Boundary terms in a cluster bound for the periodic Anderson model on the stacked honeycomb lattice at n = 2

Spin-½ electrons move on an infinite three-dimensional lattice with sites A and B in each cell. Each site i also has a second orbital, labelled i′. Each cell's bonds, with the far end's cell offset in brackets, are of two types:
  α: A–B, B–A(1,0,0), B–A(0,1,0), with t = 1
  β (between layers): A–A(0,0,1), B–B(0,0,1), with t = 0.5
Each site has five bonds.

  H = −Σ_bonds t T_ij + Σ_sites [U₂ d_i′ − v T_ii′],

with T_ij = Σ_σ (c†_iσ c_jσ + h.c.), n_i = n_i↑ + n_i↓ and d_i = n_i↑ n_i↓. Here U₂ = 4 and v = 0.5. There are n = 2 electrons per site, or 4 per cell, and e is the ground-state energy per site.

Take the cluster A000 B000 A001, with sites numbered 1 to 3 in that order. Sites are named by position, so B100 is site B of cell (1,0,0). Which equalities between the means of equivalent operators raise its lower bound on e most, starting from equal weights?

Bounds are rounded outwards (lower ones down, upper ones up). Gaps and percentages come from the printed numbers.

Averaging a ground state over the lattice's symmetries keeps its energy and gives equivalent terms equal means. All sites are equivalent. So if a cluster operator h has the same total coefficient, for each type of term, as one cell of H − μ Σ (n_i + n_i′), then 2e − 4μ = ⟨h⟩, which is at least the lowest level λ of h over all sectors of particle number and Sᶻ. Each bound has its own best μ, and a cluster's means refer to a mixture of the lowest states of h with the right density. The cluster has the bonds α 12, β 13. Equal weights give
  h = −(1/3)(T_11′ + T_22′ + T_33′) − 3 T_12 − T_13 + (8/3)(d_1′ + d_2′ + d_3′) − μ[(2/3)(n_1 + n_1′ + n_2 + n_2′ + n_3 + n_3′)],
and e ≥ −3.4359 at μ ≈ 0.39. The largest sector has 400 states. Some of the means that should agree are (uncertified)
  T_11′ 0.174, T_22′ 0.226, T_33′ 1.518;
  n_1 1.004, n_2 1.049, n_3 1.406;
  n_1′ 0.995, n_2′ 0.978, n_3′ 0.567.

Upper bounds come from trial states. Uncorrelated sites, filled at random so as to minimize just the on-site terms, have energy about −0.7616. A Hartree–Fock state in a doubled cell (local spins up to 0.43 per orbital, hardly any net spin) gives e ≤ −1.7523. Separate rods holding 1/2 of the bonds, in matrix-product states of bond dimension 50, give e ≤ −1.5617. A gap is the distance from a lower bound to −1.7523, relative to the energy −0.7616 + 1.7523 = 0.9907 gained over the uncorrelated sites.

If operators F and G are equivalent in the lattice, a multiple of F − G may be added to h, and the best one forces ⟨F⟩ = ⟨G⟩. We write S_i for the spin at i and Y_ij = Σ_σ (c†_iσ c_jσ + h.c.)(n_i,−σ − n_j,−σ)². For the five types of operator whose means disagree most, among simple ones on up to three orbitals, imposing just the most violated relation gives
  n_1′ T_33′ − n_3′ T_11′, with mean 1.412: e ≥ −3.3332;
  n_2′ T_33′ − n_3′ T_22′, with mean 1.359: e ≥ −3.3551;
  Y_33′ − Y_11′, with mean 1.358: e ≥ −3.3071;
  T_33′ − T_11′, with mean 1.344: e ≥ −3.3073;
  n_1 T_33′ − n_3 T_11′, with mean 1.280: e ≥ −3.3393.
Each step below makes such trials and keeps the best, reoptimizing all coefficients. An arrow is a translation, and ~ another symmetry.
step | F | G | their sites | ⟨F⟩, ⟨G⟩ before | both after | lower bound | its rise as a share of the starting gap
1 | Y_33′ | Y_11′ | A001 → A000 | 1.448, 0.090 | 0.143 | −3.3071 | 7.7%
2 | n_1′ n_3 | n_1 n_3′ | A000 A001 ~ A000 A001 | 1.307, 0.738 | 1.003 | −3.2901 | 1.0%
3 | n_3 n_3′ | n_2 n_2′ | A001 ~ B000 | 1.552, 0.666 | 1.047 | −3.2694 | 1.2%
4 | n_2′ T_33′ | n_3′ T_22′ | B000 A001 ~ A001 B000 | 0.557, 0.207 | 0.371 | −3.2564 | 0.8%
5 | T_23′ | T_2′3 | B000 A001 ~ B000 A001 | −0.098, −0.434 | −0.165 | −3.2477 | 0.5%
6 | T_33′ | T_11′ | A001 → A000 | 0.379, 0.255 | 0.328 | −3.2415 | 0.4%
7 | T_1′3 | T_13′ | A000 A001 ~ A000 A001 | 0.257, 0.016 | 0.027 | −3.2405 | 0.1%
8 | n_3 n_3′ | n_1 n_1′ | A001 → A000 | 1.017, 0.907 | 0.987 | −3.2393 | 0.1%
9 | n_3′ S_1·S_1′ | n_1′ S_3·S_3′ | A001 A000 ~ A000 A001 | −0.021, −0.218 | −0.019 | −3.2381 | 0.1%

Steps 1, 2, 3, 4, 5, 7, 8 and 9 bring in operators that h did not contain. Rounded to three decimals, the final certificate, at μ = 0.388, adds to h
  0.033(Y_33′ − Y_11′) + 0.144(n_1′ n_3 − n_1 n_3′) + 0.065(n_3 n_3′ − n_2 n_2′) + 0.076(n_2′ T_33′ − n_3′ T_22′) + 0.104(T_23′ − T_2′3) + 0.205(T_33′ − T_11′) + 0.01(T_1′3 − T_13′) + 0.074(n_3 n_3′ − n_1 n_1′) + 0.039(n_3′ S_1·S_1′ − n_1′ S_3·S_3′).
With 0, 1, 2, … electrons the lowest levels are about 0.00, −3.48, −6.98, −7.48, −7.81, −8.027, −8.028, −8.029, −6.01, −3.67, −1.25, 1.80, 4.90. The proved minimum gives e ≥ [−8.0294 + 0.388 × 4]/2 = −3.2387. A separate certificate, not shown, has less rounded coefficients, and its own minimum over all particle numbers gives −3.2381.

Optimizing the weights of H's terms imposes 8 relations and gives −3.2476. Whole families (on any orbitals, primed or not), with P_ij = c†_i↑ c†_i↓ c_j↓ c_j↑ + h.c., X_ij = Σ_σ (c†_iσ c_jσ + h.c.) n_i,−σ, S_ij = ½ c†_i σ c_j + h.c. (σ being the Pauli matrices) and R_kij = c†_k↑ c†_k↓ (c_i↓ c_j↑ + c_j↓ c_i↑) + h.c., add to that:
family | more relations | lower bound | share of that gap closed
+ n_k T_ij | 18 | −3.2320 | 1.0%
+ X_ij | 16 | −3.2327 | 1.0%
+ n_k S_i·S_j | 18 | −3.2327 | 1.0%
+ S_i·S_j | 5 | −3.2336 | 0.9%
+ T_ij | 3 | −3.2341 | 0.9%
+ d_k S_i·S_j | 18 | −3.2347 | 0.9%
+ Y_ij | 5 | −3.2362 | 0.8%
+ S_k·S_ij | 18 | −3.2364 | 0.7%
+ d_k T_ij | 18 | −3.2376 | 0.7%
+ n_i n_j | 5 | −3.2387 | 0.6%
+ n_k n_i n_j | 6 | −3.2396 | 0.5%
+ n_i d_j | 16 | −3.2396 | 0.5%
+ R_kij | 18 | −3.2416 | 0.4%
+ P_ij | 5 | −3.2431 | 0.3%
+ d_i | 2 | −3.2439 | 0.2%
+ d_i d_j | 5 | −3.2459 | 0.1%
+ the families on up to two orbitals together | 62 | −3.2236 | 1.6%
The first eight families' largest mismatches at the optimized weights are n_3 T_23′ −0.109 against n_2 T_2′3 −0.572; X_23′ −0.051 against X_32′ −0.390; n_3 S_2·S_3′ −0.026 against n_2 S_2′·S_3 −0.615; S_2·S_3′ −0.024 against S_2′·S_3 −0.610; T_23′ −0.087 against T_2′3 −0.539; d_3 S_2·S_3′ −0.002 against d_2 S_2′·S_3 −0.155; Y_23′ −0.054 against Y_2′3 −0.468; S_2′·S_23 0.422 against S_3′·S_23 0.010.
The last row took 16 s from a warm start, and the nine chosen relations reach 93% of its gain over their starting point.

The gap 1.4713 of the best bound splits among the terms of H by the difference of their uncertified means:
term | coefficient per site | mean in the bound | in the best trial state | part of the gap
d_i′ | 4 | 0.003 | 0.007 | 0.016
T_ii′ | −0.5 | 0.260 | 0.560 | −0.150
T_ij on α bonds | −1.5 | 1.861 | 0.915 | 1.419
T_ij on β bonds | −0.5 | 0.628 | 0.257 | 0.186

Result: −3.2236 ≤ e ≤ −1.7523, a gap of 149%. The lower bound comes from adding the families on up to two orbitals together, by a separate certificate that is not shown.